A quantum dot of twelve unit cubes in two layers

Layer 1:
· · · ·
A B C ·
D E · ·

Layer 2:
· F G ·
· H I ·
· J K L

Layers are stacked along z, with x to the right and y up the page. Bound the lowest eigenvalue λ of the continuum −∇² in the union of A to L, with ψ = 0 on its surface. Then bound the probabilities of some well-occupied cubes.

Bounds, including those on probabilities, are rounded outwards (lower ones down, upper ones up). Gaps and the probabilities' ranges come from the printed bounds.

Enlarging the dot lowers λ, so the enclosing 4×3×2 box gives λ ≥ π²(1/16 + 1/9 + 1/4) ≥ 4.180. The ball of the same volume 12, with a radius just under 1.4203, lies lower too (Faber–Krahn), so λ ≥ π²/1.4203² ≥ 4.892. Along a wall-to-wall chord of length ℓ, the kinetic energy is at least π²/ℓ² per unit probability. Summed over the axis-parallel chords through a point, 1/ℓ² is 1/9 + 1/9 + 1/4 = 17/36 in J; 1/9 + 1/4 + 1/4 = 11/18 in B, H and I; 1/4 + 1/4 + 1/4 = 3/4 in E; 1/9 + 1/9 + 1 = 11/9 in K; 1/9 + 1/4 + 1 = 49/36 in A, C, F and G; 1/4 + 1/4 + 1 = 3/2 in D; and no less in L. So λ ≥ 17π²/36 ≥ 4.660.

A plane section, which costs at least its own lowest level (certified separately), can replace two of the chords. Each cube then pays for its section and for the chord normal to it.

normal | sections and their lower bounds | a cheapest cube | λ ≥
x | BEFHJ 4.69; CGIK 8.10; AD 12.33; L 19.73 | B: 4.69 + π²/9 | 5.78
y | ABCHI 4.69; DEJKL 8.51; FG 12.33 | H: 4.69 + π²/9 | 5.78
z | FGHIJKL 3.47; ABCDE 4.69 | H: 3.47 + π²/4 | 5.93

The inscribed 2×3×1 box FGHIJK gives λ ≤ 49π²/36 ≤ 13.44. A better trial state mixes the normalized ground states of four boxes, each extended by zero: u₁ on FGHIJK (2×3×1, level 13.44), u₂ on ABDE (2×2×1, level 14.81), u₃ on BCHI (2×1×2, level 14.81) and u₄ on BEHJ (1×2×2, level 14.81). Where they overlap, (∫uᵢuⱼ, ∫∇uᵢ·∇uⱼ) is (0.429, 2.60) for u₁u₃; (0.291, 1.77) for u₁u₄; (0.114, 0.283) for u₂u₃; (0.360, 2.67) for u₂u₄ and u₃u₄. These are rounded to the safe side, and ψ = 10u₁ + 4u₂ + 8u₃ + 7u₄ has ∫ψ² ≥ 406.156 and ∫|∇ψ|² ≤ 4384.962, so λ ≤ 10.80.

Hersch's method gives each shared face its own number p, and adds p∫ψ² over that face to the energy on one side and −p∫ψ² on the other, which changes nothing in total. Each cube then separates into intervals with these Robin coefficients at their ends (∞ at walls), and λ is at least the lowest cube's level. The table gives each interval's two coefficients and its ground state, with rounded constants and coordinates measured within the cube, and adds up the exact levels, each rounded down.

cube | x ends: ground state | y | z | level ≥
A | (∞, −2.1): sinh(2.03x) | (0, ∞): cos(πy/2) | (∞, ∞): sin(πz) | −4.12 + 2.46 + 9.86 = 8.20
B | (2.1, 1.1): cos(1.55x − 0.93) | (0.8, ∞): sin(1.96(1−y)) | (∞, −0.2): sin(1.43z) | 2.40 + 3.83 + 2.05 = 8.28
C | (−1.1, ∞): sinh(0.553(1−x)) | (∞, ∞): sin(πy) | (∞, −1.4): sinh(1.14z) | −0.31 + 9.86 − 1.31 = 8.24
D | (∞, −2.1): sinh(2.03x) | (∞, 0): sin(πy/2) | (∞, ∞): sin(πz) | −4.12 + 2.46 + 9.86 = 8.20
E | (2.1, ∞): sin(2.31(1−x)) | (∞, −0.8): sin(0.759y) | (∞, −0.1): sin(1.50z) | 5.33 + 0.57 + 2.26 = 8.16
F | (∞, 0.2): sin(1.69x) | (−2.1, ∞): sinh(2.03(1−y)) | (∞, ∞): sin(πz) | 2.85 − 4.12 + 9.86 = 8.59
G | (−0.2, ∞): sin(1.43(1−x)) | (−2, ∞): sinh(1.92(1−y)) | (∞, ∞): sin(πz) | 2.05 − 3.67 + 9.86 = 8.24
H | (∞, 0.5): sin(1.84x) | (0.6, 2.1): sin(1.39(1−y) + 0.59) | (0.2, ∞): sin(1.69(1−z)) | 3.37 + 1.93 + 2.85 = 8.15
I | (−0.5, ∞): sin(1.17(1−x)) | (1, 2): cos(1.51y − 0.59) | (1.4, ∞): sin(2.15(1−z)) | 1.35 + 2.27 + 4.61 = 8.23
J | (∞, 1.3): sin(2.12x) | (∞, −0.6): sin(1.05y) | (0.1, ∞): sin(1.63(1−z)) | 4.49 + 1.10 + 2.66 = 8.25
K | (−1.3, 3.4): sinh(1.19(1−x) + 0.37) | (∞, −1): y | (∞, ∞): sin(πz) | −1.42 + 9.86 = 8.44
L | (−3.4, ∞): sinh(3.39(1−x)) | (∞, ∞): sin(πy) | (∞, ∞): sin(πz) | −11.51 + 9.86 + 9.86 = 8.21

Hence λ ≥ 8.15, set by H, which beats the planes' 5.93. Subdividing tightens this. Each row below uses the optimal p on its grid for the lower bound, and Rayleigh–Ritz with piecewise triquadratic functions for the upper one. Graded parts grow as 1:3:5 from both ends.

parts per side | numbers p | functions | lower | upper | gap/upper | time
1 | 16 | 33 | 8.24 | 9.66 | 15% | 10 ms
2 equal | 208 | 483 | 8.60 | 9.45 | 9.0% | 50 ms
4 equal | 1984 | 4935 | 8.94 | 9.36 | 4.5% | 0.5 s
4 graded | 1984 | 4935 | 9.05 | 9.33 | 3.0% | 0.5 s
6 graded | 7056 | 17963 | 9.16 | 9.32 | 1.7% | 3.6 s

Add a potential ±v where the ground state has probability P. As a trial state it gives λ(±v) ≤ λ ± vP, so with λ ≤ 9.32, Hersch's lower bounds on λ(+v) and λ(−v) confine P.

place | v | λ(+v) ≥ | λ(−v) ≥ | proved range of P | best trial state
H | 5 | 10.14 | 7.25 | 16.4% to 41.4% | 29.1%
B | 5 | 9.75 | 7.61 | 8.6% to 34.2% | 19.2%
I | 5 | 9.64 | 7.69 | 6.4% to 32.6% | 17.8%